A particle on a graph of six sites and ten bonds with four leads

A particle hops with amplitude −1 along the bonds 1–2, 1–3, 2–3, 2–4, 3–4, 3–5, 3–6, 4–5, 4–6, 5–6, and along semi-infinite chains: one at site 1, one at site 2, one at site 3 and one at site 5. The graph's sites have energies ε, and the chains' sites 0. Is the bottom of the spectrum, E₀, a bound state below the band edge −2?
  (a) ε = (1, 0, 0, 0, 2, 0)
  (b) ε = (1, 2, 0, 1, 1, 0)
  (c) ε = (0, 0, 0, 0, 1, 0)
  (d) ε = (1, 1, 2, 2, 0, 0)

Bounds are rounded outwards (lower ones down, upper ones up). Percentages come from the rounded numbers as printed.

(a) No hopping is positive, so for any positive ψ, H minus the ratios Hψ/ψ is a sum of squares. The least ratio is therefore a lower bound, even if ψ is not normalizable. Let ψ change by a factor x with each step out along a chain, where the ratio is then −x − 1/x. With x = 1/3 and ψ = (8, 13, 18, 15, 9, 12), Hψ on the graph is
  8 − 13 − 18 − 8/3 = −77/3, −8 − 18 − 15 − 13/3 = −136/3, −8 − 13 − 15 − 9 − 12 − 6 = −63, −13 − 18 − 9 − 12 = −52, 18 − 18 − 15 − 12 − 3 = −30, −18 − 15 − 9 = −42
The least ratio is −7/2 there and −10/3 outside, so E₀ ≥ −7/2 = −3.5.

For an upper bound, take x = 1/3 and ψ = (2, 4, 6, 5, 3, 4). A chain at site i has the amplitudes ψᵢx, ψᵢx², …, which add ψᵢ²x²/(1 − x²) to the squared norm and −2ψᵢ²x/(1 − x²) to the energy. Over the chains Σψᵢ² = 65, so ⟨H⟩ = [−2(8 + 12 + 24 + 20 + 30 + 18 + 24 + 15 + 20 + 12) + 4 + 18 − 65·(3/4)]/[106 + 65·(1/8)] = −3142/913 ≤ −3.4414. As that is below −2, the particle binds.

Hence −3.5 ≤ E₀ ≤ −3.4414, a gap of 4.1% of the trial state's binding energy (3.4414 − 2 = 1.4414). Numerically (uncertified) E₀ ≈ −3.4509, so the lower bound has 84% of the slack.

(b) With x = 4/11 and ψ = (8, 9, 21, 14, 13, 15), Hψ is
  8 − 9 − 21 − 32/11 = −274/11, 18 − 8 − 21 − 14 − 36/11 = −311/11, −8 − 9 − 14 − 13 − 15 − 84/11 = −733/11, 14 − 9 − 21 − 13 − 15 = −44, 13 − 21 − 14 − 15 − 52/11 = −459/11, −21 − 14 − 13 = −48
The least ratio is −459/143 there and −137/44 outside, so E₀ ≥ −459/143 ≥ −3.2098.

For an upper bound, take x = 1/3 and ψ = (3, 3, 8, 5, 5, 6). Over the chains Σψᵢ² = 107, so ⟨H⟩ = [−2(9 + 24 + 24 + 15 + 40 + 40 + 48 + 25 + 30 + 30) + 9 + 18 + 25 + 25 − 107·(3/4)]/[168 + 107·(1/8)] = −4586/1451 ≤ −3.1605. As that is below −2, the particle binds.

Hence −3.2098 ≤ E₀ ≤ −3.1605, a gap of 4.2% of the trial state's binding energy (3.1605 − 2 = 1.1605). Numerically E₀ ≈ −3.1681, so the lower bound has 85% of the slack.

(c) With x = 3/10 and ψ = (14, 19, 27, 22, 16, 18), Hψ is
  −19 − 27 − 21/5 = −251/5, −14 − 27 − 22 − 57/10 = −687/10, −14 − 19 − 22 − 16 − 18 − 81/10 = −971/10, −19 − 27 − 16 − 18 = −80, 16 − 27 − 22 − 18 − 24/5 = −279/5, −27 − 22 − 16 = −65
The least ratio is −40/11 there and −109/30 outside, so E₀ ≥ −40/11 ≥ −3.6364.

For an upper bound, take x = 1/3 and ψ = (4, 5, 7, 6, 4, 5). Over the chains Σψᵢ² = 106, so ⟨H⟩ = [−2(20 + 28 + 35 + 30 + 42 + 28 + 35 + 24 + 30 + 20) + 16 − 106·(3/4)]/[167 + 106·(1/8)] = −370/103 ≤ −3.5922. As that is below −2, the particle binds.

Hence −3.6364 ≤ E₀ ≤ −3.5922, a gap of 2.8% of the trial state's binding energy (3.5922 − 2 = 1.5922). Numerically E₀ ≈ −3.5994, so the lower bound has 84% of the slack.

(d) With x = 5/12 and ψ = (10, 14, 20, 17, 25, 22), Hψ is
  10 − 14 − 20 − 25/6 = −169/6, 14 − 10 − 20 − 17 − 35/6 = −233/6, 40 − 10 − 14 − 17 − 25 − 22 − 25/3 = −169/3, 34 − 14 − 20 − 25 − 22 = −47, −20 − 17 − 22 − 125/12 = −833/12, −20 − 17 − 25 = −62
The least ratio is −31/11 there and −169/60 outside, so E₀ ≥ −31/11 ≥ −2.8182.

For an upper bound, take x = 2/5 and ψ = (4, 5, 7, 6, 9, 8). Over the chains Σψᵢ² = 171, so ⟨H⟩ = [−2(20 + 28 + 35 + 30 + 42 + 63 + 56 + 54 + 48 + 72) + 16 + 25 + 98 + 72 − 171·(20/21)]/[271 + 171·(4/21)] = −1187/425 ≤ −2.7929. As that is below −2, the particle binds.

Hence −2.8182 ≤ E₀ ≤ −2.7929, a gap of 3.2% of the trial state's binding energy (2.7929 − 2 = 0.7929). Numerically E₀ ≈ −2.7967, so the lower bound has 85% of the slack.